A Delsarte–Yudin test of the 2-element subsets of 17 objects with all antipodes as a ground state of exp(−2r)/r on S¹⁵

N = 272 classical particles lie on the unit sphere in ℝ¹⁶, and r is the chord between two. The energy E sums exp(−2r)/r over all 36856 pairs, and E₀ is its minimum. The candidate is the vectors in ℝ¹⁷ with 2 entries 15 and 15 entries −2, normalized, in the hyperplane of zero sum, together with their negatives.

Bounds are rounded outwards (lower ones down, upper ones up). Unlike other decimals, differences from a bound (also as percentages) use its printed value, and shares of the slack are rounded so that they add up.

Each has squared length 510. Moving j of the positive entries, in C(2, j) C(15, j) ways, lowers the dot product by 289j, so the inner product of the unit vectors is 1 − (17/30)j. The negatives repeat each count with the opposite sign.

Write exp(−2r)/r as f(t), with t = x·y = 1 − r²/2. The zonal polynomials of S¹⁵ are P₁ = t, P₂ = (16t² − 1)/15, P₃ = (6t³ − t)/5, P₄ = (120t⁴ − 36t² + 1)/85, P₅ = (88t⁵ − 40t³ + 3t)/51, … Decimals are calculated from unrounded values, and then rounded.
t | partners n | f | P₂ | P₃ | P₄ | P₅
−1 | 1 | 0.0091578 | 1 | −1 | 1 | −1
−13/30 | 30 | 0.019984 | 451/3375 | −247/22500 | −607/33750 | 0.011965
−2/15 | 105 | 0.032704 | −161/3375 | 134/5625 | 79/16875 | −0.0060567
2/15 | 105 | 0.054577 | −161/3375 | −134/5625 | 79/16875 | 13798/2278125
13/30 | 30 | 0.11172 | 451/3375 | 247/22500 | −607/33750 | −0.011965
So E/N = ½ Σ n f = 6.5624. The candidate's structure factors S_k = 1 + Σ n P_k are S₁ = 0, S₂ = 0, S₃ = 0, S₄ = 238/125, S₅ = 0, so it's a 3-design. Any configuration's S_k are sums of squares, and for h = Σ c_k P_k,
2E/N = 272c₀ − h(1) + Σ n (f − h) + Σ_(k≥1) c_k S_k.
A bound needs h ≤ f and c₁, c₂, … ≥ 0.

In an ideal 4-design, the 271 partners would have Σt = −1, Σt² = 16, Σt³ = −1, Σt⁴ = 11/6. Radau quadrature puts them at −1 and the roots of 18t² − 1, that is at −1, −0.2357, 0.2357, with weights 1, 135, 135. Let h touch f nearby. The divided differences of f at −1, −1/4, −1/4, 1/4, 1/4 are
order 0: 0.0091578, 0.026771, 0.026771, 0.070494, 0.070494
order 1: 0.023485, 0.044572, 0.087446, 0.16211
order 2: 0.028116, 0.085748, 0.14933
order 3: 0.046106, 0.12717
order 4: 0.064853
Newton's products expand as
t + 1 = 1 + P₁
(t + 1)(t + 1/4) = 5/16 + (5/4) P₁ + (15/16) P₂
(t + 1)(t + 1/4)² = 5/32 + (35/48) P₁ + (45/32) P₂ + (5/6) P₃
(t + 1)(t + 1/4)²(t − 1/4) = 5/768 + (25/192) P₁ + (117/256) P₂ + (25/24) P₃ + (17/24) P₄
So h = 0.049055 + 0.10069 P₁ + 0.12083 P₂ + 0.10598 P₃ + 0.045937 P₄. The slack f − h = (t + 1)(t + 1/4)²(t − 1/4)² f⁽⁵⁾(ξ)/120 is nonnegative, like every derivative of f. Hence E₀/N ≥ (272c₀ − h(1))/2 ≈ (272 × 0.049055 − 0.4225)/2, and
6.460 ≤ E₀/N ≤ 6.563.

These bounds differ by 0.103, which is 56% of the 0.184 saved over random positions. Of the slack, 6.0% comes from t = −13/30, 5.1% from t = −2/15, 8.7% from t = 2/15, 37.4% from t = 13/30 and 42.8% from S₄.

Lower degrees give 5.62 (degree 1, contacts at −0.004), 6.02 (degree 2, contacts at −1, 0.056) and 6.43 (degree 3, contacts at −0.274, 0.215).